A sum of squares for two coupled anharmonic coordinates

(a) A particle in two dimensions has H = −∇² + V with V = x⁴ + y⁴/4 − xy/2 (ħ²/2m = 1). E₀ is its lowest energy. Enclose E₀ between a sum of squares and a Gaussian.
(b) As in (a), with V = x⁴ + 2y⁴ − xy/2.

Bounds are rounded outwards (lower ones down, upper ones up). Gaps and percentages come from the rounded numbers as printed.

(a) For any real vector field W, H = ΣAᵢ†Aᵢ + U with Aᵢ = ∂ᵢ + Wᵢ and U = V + div W − |W|². So E₀ ≥ min U.

W = (x/2, y/2) has div W = 1 and |W|² = x²/4 + y²/4, so
  U = x⁴ + y⁴/4 − x²/4 − xy/2 − y²/4 + 1
    = (x² − y²/4 − 1/8)² + (3/16)(y² − 5/6)² + (1/2)(xy − 1/2)² + 35/48
and E₀ ≥ 35/48 > 0.729.

W = (x, y/2) has div W = 3/2 and |W|² = x² + y²/4, so
  U = x⁴ + y⁴/4 − x² − xy/2 − y²/4 + 3/2
    = (x² − y²/4 − 1/2)² + (3/16)(y² − 4/3)² + (1/2)(xy − 1/2)² + 19/24
and E₀ ≥ 19/24 > 0.791.

W = (x − y/6, y/2 − x/6) has div W = 3/2 and |W|² = 37x²/36 − xy/2 + 5y²/18, so
  U = x⁴ + y⁴/4 − 37x²/36 − 5y²/18 + 3/2
    = (x² − 37/72)² + (1/4)(y² − 5/9)² + 6007/5184
and E₀ ≥ 6007/5184 > 1.158.

Upper bound. Let ψ² be Gaussian with covariance C = [[α, κ], [κ, β]] and mean 0, so that its kinetic energy is tr C⁻¹/4. Here ⟨V⟩ = 3α² + 3β²/4 − κ/2. With α = 1/3, β = 1/2 and κ = 0, E₀ ≤ (3/4 + 1/2) + (1/3 + 3/16) = 85/48 < 1.771.

So 1.158 ≤ E₀ ≤ 1.771, a gap of 34% of the zero-point energy (1.78). Numerically (uncertified) E₀ ≈ 1.7167. On the same scale the lower bounds 0.729, 0.791 and 1.158 miss it by 55%, 52% and 31%, and the upper by 3.1%.

(b) W = (x, y) has div W = 2 and |W|² = x² + y², so
  U = x⁴ + 2y⁴ − x² − xy/2 − y² + 2
    = (x² − y²/2 − 1/2)² + (7/4)(y² − 3/7)² + (xy − 1/4)² + 153/112
and E₀ ≥ 153/112 > 1.36.

W = (x − y/12, 4y/3 − x/12) has div W = 7/3 and |W|² = 145x²/144 − 7xy/18 + 257y²/144, so
  U = x⁴ + 2y⁴ − 145x²/144 − xy/9 − 257y²/144 + 7/3
    = (x² − y²/10 − 145/288)² + (199/100)(y² − 4525/9552)² + (1/5)(xy − 5/18)² + 69541/42984
and E₀ ≥ 69541/42984 > 1.61.

Upper bound. Here ⟨V⟩ = 3α² + 6β² − κ/2. With α = 2/5, β = 3/10 and κ = 1/50, E₀ ≤ (375/598 + 250/299) + (12/25 + 27/50 − 1/100) = 73949/29900 < 2.48.

So 1.61 ≤ E₀ ≤ 2.48, a gap of 36% of the zero-point energy (2.41). Numerically (uncertified) E₀ ≈ 2.392. On the same scale the lower bounds 1.36 and 1.61 miss it by 43% and 32%, and the upper by 3.7%.